How small can Hg³⁴⁺ be?

Hg³⁴⁺ (palladium-like mercury) has 46 electrons and a fixed nucleus, with H = Σᵢ(−½∇ᵢ² − 80/rᵢ) + W (continuum, nonrelativistic, atomic units), where W sums 1/rᵢⱼ over 1035 pairs. What do bounds on energies prove about ⟨Σrᵢ⟩, ⟨Σrᵢ²⟩ and ⟨Σ1/rᵢ²⟩ in an exact ground state, of energy E?

Bounds are rounded outwards (lower ones down, upper ones up), as are the two percentages that pin ⟨Σ1/rᵢ²⟩. The gap and percentages come from the printed numbers.

The Hartree–Fock determinant [Kr] 4d¹⁰ ¹S gives E ≤ −17791. So for an observable A and any number t, a lower bound L on H + tA gives, in the ground state, t⟨A⟩ ≥ L − E ≥ L + 17791. Smearing the 46 electrons to Gaussians of width s lowers their repulsion, and their difference from a screening charge (charges q shaped like exp(−r²/a²)) has a positive Coulomb energy. Dropping that square gives Onsager's inequality W ≥ Σᵢu(rᵢ) − D, with u(r) = maxₛ[Σq erf(r/√(a² + s²))/r − 1/(√(2π)s)] and D = ΣΣqq′/√(π(a² + a′²)). That leaves independent electrons, whose lowest levels we add up. At t = 0, (q, a) = (1.6, 0.018), (5.7, 0.05), (16.3, 0.13), (22.3, 0.34) gives D ≤ 4547.78 (the unrounded sum of self-energies near 56.7, 259, 815, 584 and cross terms near 194, 224, 118, 753, 417, 1127). At a few radii, with one term for each Gaussian and the smeared electron's self-energy last, adding the terms as rounded:

r | best s | u(r) | screened charge 80 − ru
0.01 | 0.013 | 76 + 123 + 141 + 74 − 31 = 383 | 76.2
0.02 | 0.015 | 62 + 117 + 139 + 74 − 27 = 365 | 72.7
0.05 | 0.024 | 31.4 + 90.9 + 132.8 + 73.3 − 16.6 = 311.8 | 64.4
0.1 | 0.038 | 16.0 + 55.6 + 114.7 + 71.5 − 10.5 = 247.3 | 55.3
0.2 | 0.066 | 8.0 + 28.5 + 77.2 + 65.3 − 6.0 = 173.0 | 45.4
0.5 | 0.17 | 3.20 + 11.40 + 32.57 + 41.80 − 2.35 = 86.62 | 36.7
1 | 0.40 | 1.60 + 5.70 + 16.29 + 22.14 − 1.00 = 44.73 | 35.3

Lower bounds on the filled levels of −½∇² − 80/r + u are 1s² −2832.94, 2s² −521.56, 2p⁶ −505.14, 3s² −162.74, 3p⁶ −154.85, 3d¹⁰ −139.89, 4s² −69.36, 4p⁶ −65.81, 4d¹⁰ −59.27, so E ≥ −13519.60 − 4547.78 ≥ −18068. That gap, 277 or 1.6% of the upper bound's size, gets divided by t, so t can't be small, while a large t distorts the atom.

The virial theorem puts the kinetic energy at T ≤ 18068. Hardy's inequality gives ⟨Σ1/rᵢ²⟩ ≤ 8T ≤ 144544. Filling oscillator shells, 2 × 1.5 + 6 × 2.5 + 12 × 3.5 + 20 × 4.5 + 6 × 5.5 = 183, gives ⟨Σrᵢ²⟩ ≥ 183²/2T ≥ 0.92. Filling hydrogenic ones gives ⟨Σ1/rᵢ⟩ ≤ 2√((2/2 + 8/8 + 18/18 + 18/32)T) ≤ 508, so ⟨Σrᵢ⟩ ≥ 46²/508 ≥ 4.1. Adding tA to the one-electron potential, and refitting the screening, gives, around the best t:

A | t | L | ⟨A⟩
Σ1/rᵢ² | −0.015 | −18609 | ≤ 54534
Σ1/rᵢ² | −0.03 | −19234 | ≤ 48100
Σ1/rᵢ² | −0.07 | −21594 | ≤ 54329
Σ1/rᵢ² | 0.02 | −17445 | ≥ 17300
Σ1/rᵢ² | 0.05 | −16665 | ≥ 22520
Σ1/rᵢ² | 0.1 | −15637 | ≥ 21540
Σrᵢ | 150 | −16565 | ≥ 8.1
Σrᵢ | 300 | −15206 | ≥ 8.6
Σrᵢ | 700 | −12118 | ≥ 8.1
Σrᵢ² | 200 | −17428 | ≥ 1.81
Σrᵢ² | 500 | −16684 | ≥ 2.21
Σrᵢ² | 1000 | −15765 | ≥ 2.02

With the term 500r², (q, a) = (1.7, 0.018), (5.8, 0.05), (18, 0.14), (20.6, 0.25) gives D ≤ 5326.02 and, per electron, the lower bounds 1s² −2804.05, 2s² −493.11, 2p⁶ −477.03, 3s² −124.19, 3p⁶ −117.46, 3d¹⁰ −105.44, 4s² 4.13, 4p⁶ 5.88, 4f¹⁰ 6.34, so H + tA ≥ −11357.10 − 5326.02 ≥ −16684. Hence ⟨Σrᵢ²⟩ ≥ (−16684 + 17791)/500 ≥ 2.21. Compared with t = 0, this filling has 10 more in 4f, with 10 fewer in 4d.

With the term 300r, (q, a) = (1.4, 0.017), (5.5, 0.046), (14.5, 0.12), (24.3, 0.24) gives D ≤ 5313.65 and, per electron, the lower bounds 1s² −2795.52, 2s² −471.82, 2p⁶ −457.93, 3s² −88.97, 3p⁶ −83.35, 3d¹⁰ −73.74, 4s² 42.10, 4p⁶ 43.82, 4d¹⁰ 45.86, so H + tA ≥ −9891.98 − 5313.65 ≥ −15206. Hence ⟨Σrᵢ⟩ ≥ (−15206 + 17791)/300 ≥ 8.6.

The term −0.03/r² lowers the effective l of s states to √(¼ − 0.06) − ½ = −0.064. Then (q, a) = (1.6, 0.016), (5.2, 0.048), (15.6, 0.12), (23.4, 0.33) gives D ≤ 4598.65 and, per electron, the lower bounds 1s² −3275.12, 2s² −567.28, 2p⁶ −517.05, 3s² −173.31, 3p⁶ −157.70, 3d¹⁰ −141.16, 4s² −72.63, 4p⁶ −66.72, 4d¹⁰ −59.73, so H + tA ≥ −14634.40 − 4598.65 ≥ −19234. Hence ⟨Σ1/rᵢ²⟩ ≤ (−19234 + 17791)/(−0.03) ≤ 48100.

For comparison, per electron in the determinant's (not canonical) orbitals:

subshell | ⟨1/r²⟩ | ⟨r⟩ | ⟨r²⟩
1s | 12654 | 0.0189 | 0.000478
2s | 1416 | 0.0796 | 0.00743
2p | 473 | 0.0673 | 0.00548
3s | 328 | 0.199 | 0.0451
3p | 109 | 0.190 | 0.0414
3d | 63.4 | 0.165 | 0.0318
4s | 98.7 | 0.407 | 0.186
4p | 32.9 | 0.406 | 0.186
4d | 18.5 | 0.398 | 0.181
sum over all 46 | 33502 | 11.0 | 4.00

So ⟨Σ1/rᵢ²⟩, of which 1s supplies 76%, is pinned between 67% and 144% of the determinant's value. The bound on ⟨Σrᵢ⟩ reaches 78% (from T alone, 37%), and that on ⟨Σrᵢ²⟩, of which 4d supplies 45%, reaches 55% (from T alone, 23%). Neither gets an upper bound, since for t < 0 the energy is unbounded below.